A stack of four layers of electrons

Fermions with the Coulomb interaction fill parallel planes, each with density 1/(πr_s²) and a neutralizing background in that plane, with no tunnelling. In Hartree units, we bound the ground-state energy per particle, ε, for d = 0.3, 1 and 2.

Layer | Height z | Charge | r_s | Flavours | Principal masses
1 | 0 | −1 | 0.8 | 2 | 5, 45
2 | d | −1 | 1.5 | 4 | 0.5
3 | 2d | −1 | 1.5 | 1 | 2
4 | 3d | −1 | 1.5 | 4 | 1, 9

Bounds on ε are rounded outwards (lower ones down, upper ones up). Gaps and the trial's gain come from the printed numbers.

A layer with ν flavours has kinetic energy at least t = 1/(ν m r_s²), and its Fermi sea has the exchange energy −8/(3π√ν r_s), with m the masses' geometric mean and exchange reduced by the ellipse. From above, each layer is independently a sea, a polarized sea or a crystal (a polarized determinant of Gaussians on a triangular lattice). Let x be its share of the particles.

Layer | Share x | t | Exchange | Best state | Kinetic | Potential
1 | 225/417 | 0.0521 | −0.697 | crystal | 0.2492 | −1.1791
2 | 64/417 | 0.2222 | −0.283 | sea | 0.2222 | −0.2829
3 | 64/417 | 0.2222 | −0.566 | sea | 0.2222 | −0.5659
4 | 64/417 | 0.0370 | −0.263 | polarized | 0.1481 | −0.5259
So Σxt = 0.1020 and ε ≤ −0.621.

From below (Onsager, Lieb–Narnhofer), smear each charge of layer i, and its background, over a ball of radius Rᵢ, and let zᵢⱼ be the layers' distances. By Newton's theorem that can only lower repulsion. The smeared energy is positive, once the self-energies 3x/(5R) are added. A sheet's potential is −2πn|z|, so unsmearing the backgrounds costs xᵢ⟨|zᵢⱼ + h − h′| − zᵢⱼ⟩/r_s,j² for each ordered pair of layers, h and h′ being heights in their balls. Within a layer that's 18xR/(35r_s²). For hollow shells 3/5 and 18/35 become 1/2 and 2/3.

d = 0.3 | 1 | 2 | 3 | 4
R | 0.73 | 0.72 | 0.78 | 0.9
R/r_s | 0.91 | 0.48 | 0.52 | 0.60
self-energy | 0.4435 | 0.1279 | 0.1181 | 0.1023
own background | 0.3165 | 0.0253 | 0.0274 | 0.0316
The overlap 1–2 (0.73 + 0.72 > 0.3) costs 0.0696, 3–4 (0.78 + 0.9 > 0.3) costs 0.0267, 1–3 (0.73 + 0.78 > 0.6) costs 0.0219, 2–3 (0.72 + 0.78 > 0.3) costs 0.0213, 2–4 (0.72 + 0.9 > 0.6) costs 0.0082 and 1–4 (0.73 + 0.9 > 0.9) costs 0.0062. So ε ≥ 0.1020 − 0.7918 − 0.4008 − 0.1539, which certifies −1.245.

d = 1 | 1 | 2 | 3 | 4
R | 0.84 | 1.07 | 1.19 | 1.33
R/r_s | 1.1 | 0.71 | 0.79 | 0.89
self-energy | 0.3854 | 0.0861 | 0.0774 | 0.0692
own background | 0.3642 | 0.0375 | 0.0417 | 0.0467
The overlap 3–4 (1.19 + 1.33 > 1) costs 0.0105, 1–2 (0.84 + 1.07 > 1) costs 0.0097 and 2–3 (1.07 + 1.19 > 1) costs 0.0066. The remaining overlaps 1–3 and 2–4 together cost less than 0.0001. So ε ≥ 0.1020 − 0.6181 − 0.4901 − 0.0269, which certifies −1.034.

d = 2 | 1 | 2 | 3 | 4
R | 0.86 | 1.54 | 1.5 | 1.55
R/r_s | 1.1 | 1.0 | 1.0 | 1.0
self-energy | 0.3764 | 0.0598 | 0.0614 | 0.0594
own background | 0.3729 | 0.0540 | 0.0526 | 0.0544
The overlap 3–4 (1.5 + 1.55 > 2) costs 0.0009 and 2–3 (1.54 + 1.5 > 2) costs 0.0009. The remaining overlap 1–2 costs less than 0.0001. So ε ≥ 0.1020 − 0.5570 − 0.5339 − 0.0019, which certifies −0.991.

ε ≥ | d = 0.3 | d = 1 | d = 2
equal shells | −1.312 (R = 0.6) | −1.102 (R = 0.77) | −1.080 (R = 0.85)
unequal shells | −1.306 | −1.080 | −1.034
unequal balls | −1.245 | −1.034 | −0.991
best gap/0.723, the trial's gain over Σxt | 86% | 57% | 51%